Ground-state bootstrap of a soft mode with three components

On the whole of ℝ³, with ħ = 1, H = ½(p_x² + p_y² + p_z²) + V and
  V = 3(x² + y² + z²) + 0.25(x² + y² + z²)² − x.
Bound the ground energy E₀ on both sides.

Bounds, including derived ones, are rounded outwards (lower ones down, upper ones up). Widths and growth factors come from the printed numbers, and keep two significant digits.

Expanded, V = 0.25x⁴ + 0.5x²y² + 0.5x²z² + 0.25y⁴ + 0.5y²z² + 0.25z⁴ + 3x² + 3y² + 3z² − x. The ground state is invariant under z → −z, y → −y and (y, z) → (z, y). The partial derivatives of V are
  V_x = x³ + xy² + xz² + 6x − 1
  V_y = x²y + y³ + yz² + 6y
  V_z = x²z + y²z + z³ + 6z
Stationarity, ⟨[H, O]⟩ = 0, gives
  O = xp_x: ⟨p_x²⟩ = ⟨x⁴⟩ + ⟨x²y²⟩ + ⟨x²z²⟩ + 6⟨x²⟩ − ⟨x⟩
  O = yp_y: ⟨p_y²⟩ = ⟨x²y²⟩ + ⟨y⁴⟩ + ⟨y²z²⟩ + 6⟨y²⟩
  O = p_x: ⟨x³⟩ + ⟨xy²⟩ + ⟨xz²⟩ + 6⟨x⟩ − 1 = 0
So E₀ = ⟨ε⟩, with ε = 0.75x⁴ + 1.5x²y² + 1.5x²z² + 0.75y⁴ + 1.5y²z² + 0.75z⁴ + 6x² + 6y² + 6z² − 1.5x.

Every state has ⟨O†O⟩ ≥ 0, and the ground state also has ⟨O†[H, O]⟩ ≥ 0, as O cannot lower its energy. For O = ∂_x + W, with a polynomial W, these are ⟨P⟩ ≥ 0 and ⟨N⟩ ≥ 0, where
  P = xV_x + W² − W_x, N = ½V_xx − 2WV_x + 0.5|∇W|², and likewise in the other variables.

From below:
  O = ∂_x − 0.4 + 2.6x + 0.1x² + 0.1y² + 0.1z²: P₁ = 1.01x⁴ + 1.02x²y² + 1.02x²z² + 0.01y⁴ + 0.02y²z² + 0.01z⁴ + 0.52x³ + 0.52xy² + 0.52xz² + 12.68x² − 0.08y² − 0.08z² − 3.28x − 2.44
  O = ∂_y + 2.6y: P₂ = x²y² + y⁴ + y²z² + 12.76y² − 2.6
  O = ∂_z + 2.6z: P₃ = x²z² + y²z² + z⁴ + 12.76z² − 2.6
  ε − 0.489P₁ − 0.494P₂ − 0.494P₃ + 0.004V_x = 0.25611x⁴ + 0.50722x²y² + 0.50722x²z² + 0.25111y⁴ + 0.50222y²z² + 0.25111z⁴ − 0.25028x³ − 0.25028xy² − 0.25028xz² − 0.20052x² − 0.26432y² − 0.26432z² + 0.12792x + 3.75796
This equals 3.685 + 0.00322x²y² + 0.00322x²z² + vᵀGv, where the positive pivots of G's Gaussian elimination show that it is a sum of squares:
  v = (y² + z², x², x, 1), G = [0.25111, 0.252, −0.12514, −0.13216; 0.252, 0.25611, −0.12514, −0.134; −0.12514, −0.12514, 0.06748, 0.06396; −0.13216, −0.134, 0.06396, 0.07296], pivots ≈ 0.25, 0.0032, 0.0051, 0.0022
Hence E₀ ≥ 3.685.

From above:
  O = ∂_x + 2.7x: N₄ = −5.4x⁴ − 5.4x²y² − 5.4x²z² − 30.9x² + 0.5y² + 0.5z² + 5.4x + 6.645
  O = ∂_y + 2.6y: N₅ = −5.2x²y² − 5.2y⁴ − 5.2y²z² + 0.5x² − 29.7y² + 0.5z² + 6.38
  O = ∂_z + 2.6z: N₆ = −5.2x²z² − 5.2y²z² − 5.2z⁴ + 0.5x² + 0.5y² − 29.7z² + 6.38
  −ε − 0.19N₄ − 0.198N₅ − 0.198N₆ − 0.072V_x = 0.276x⁴ + 0.5556x²y² + 0.5556x²z² + 0.2796y⁴ + 0.5592y²z² + 0.2796z⁴ − 0.072x³ − 0.072xy² − 0.072xz² − 0.327x² − 0.3134y² − 0.3134z² + 0.042x − 3.71703
This equals −3.82 + 0.0376x²y² + 0.0376x²z² + vᵀGv:
  v = (y² + z², x², x, 1), G = [0.2796, 0.259, −0.036, −0.1567; 0.259, 0.276, −0.036, −0.167; −0.036, −0.036, 0.007, 0.021; −0.1567, −0.167, 0.021, 0.10297], pivots ≈ 0.28, 0.036, 0.0022, 0.0016
Hence E₀ ≤ 3.82.

Give weight 1 to x, y and z and weight 2 to each momentum. Both conditions, for all O up to a total weight, and stationarity, for products of two such O, form a semidefinite program in the moments. Its least and greatest ⟨H⟩ bound E₀, and its duals are checked exactly. The width between the bounds is relative to the zero-point energy, E₀ − min V ≈ 3.83.

constraints | free moments | lower | upper | width | seconds
⟨V⟩ with position moments only | 9 | −0.0832 | none | — | 0.02
weight 2, without ⟨O†[H, O]⟩ ≥ 0 | 8 | 3.692 | none | — | 0.02
weight 2 (13 operators) | 10 | 3.692 | 3.807 | 0.030 | 0.04
weight 3 (32 operators) | 26 | 3.746150 | 3.74724 | 2.8×10⁻⁴ | 0.1
weight 4 (71 operators) | 49 | 3.74617540 | 3.74617545 | 1.3×10⁻⁸ | 0.6

Trial states give E₀ ≤ 3.74658 (Hartree product) and E₀ ≤ 3.74617542 (24 oscillator states a variable). The bootstrap's upper bound passes the first at weight 4.

With constraints left out at weight 3, each bound's distance from the opposite end of the best interval, [3.74617540, 3.74617542], grows by the factor in brackets:

restriction | lower | upper
no O above weight 2 mixes three variables | 3.746150 (×1.0) | 3.74724 (×1.0)
⟨O†O⟩ only without momenta | 2.18 (×62000) | 3.767 (×20)
⟨O†[H, O]⟩ ≥ 0 only to weight 2, stationarity kept | 3.692 (×2100) | 3.807 (×57)
⟨O†O⟩ only to weight 2 | 3.728 (×720) | 3.768 (×21)
no O of weight 3 acts on x | 3.727 (×750) | 3.768 (×21)

The same constraints bound other means. The further columns are uncertified.

mean of | certified at weight 3 | a loose optimum at weight 2, without ⟨O†[H, O]⟩ ≥ 0 | Hartree product state
x | [0.14379, 0.14394] | 0.14 | 0.14
x² | [0.20963, 0.20985] | 0.21 | 0.21
y² | [0.18943, 0.18964] | 0.19 | 0.19
x²y² | [0.03912, 0.03979] | 0.021 | 0.040
y²z² | [0.03542, 0.03630] | 0.024 | 0.036
x⁴ | [0.1290, 0.1308] | 0.10 | 0.13
p_x² | [1.32257, 1.32341] | 1.29 | 1.32

O = y − 0.01xy − 0.02x²y − 0.02y³ − 0.02yz² has zero mean, ⟨O[H, O]⟩ ≤ 0.4797 and ⟨O²⟩ ≥ 0.1816, so E₁ − E₀ ≤ 2.642 (diagonalization gives 2.636). The variance of x is at least 0.188, so the dipole sum rule makes its polarizability at least 4 × 0.188² ≥ 0.141. The harmonic approximation min V + ½Σω, with min V ≈ −0.083 and ω ≈ 2.46, 2.46, 2.47, gives 3.612, which is provably too low.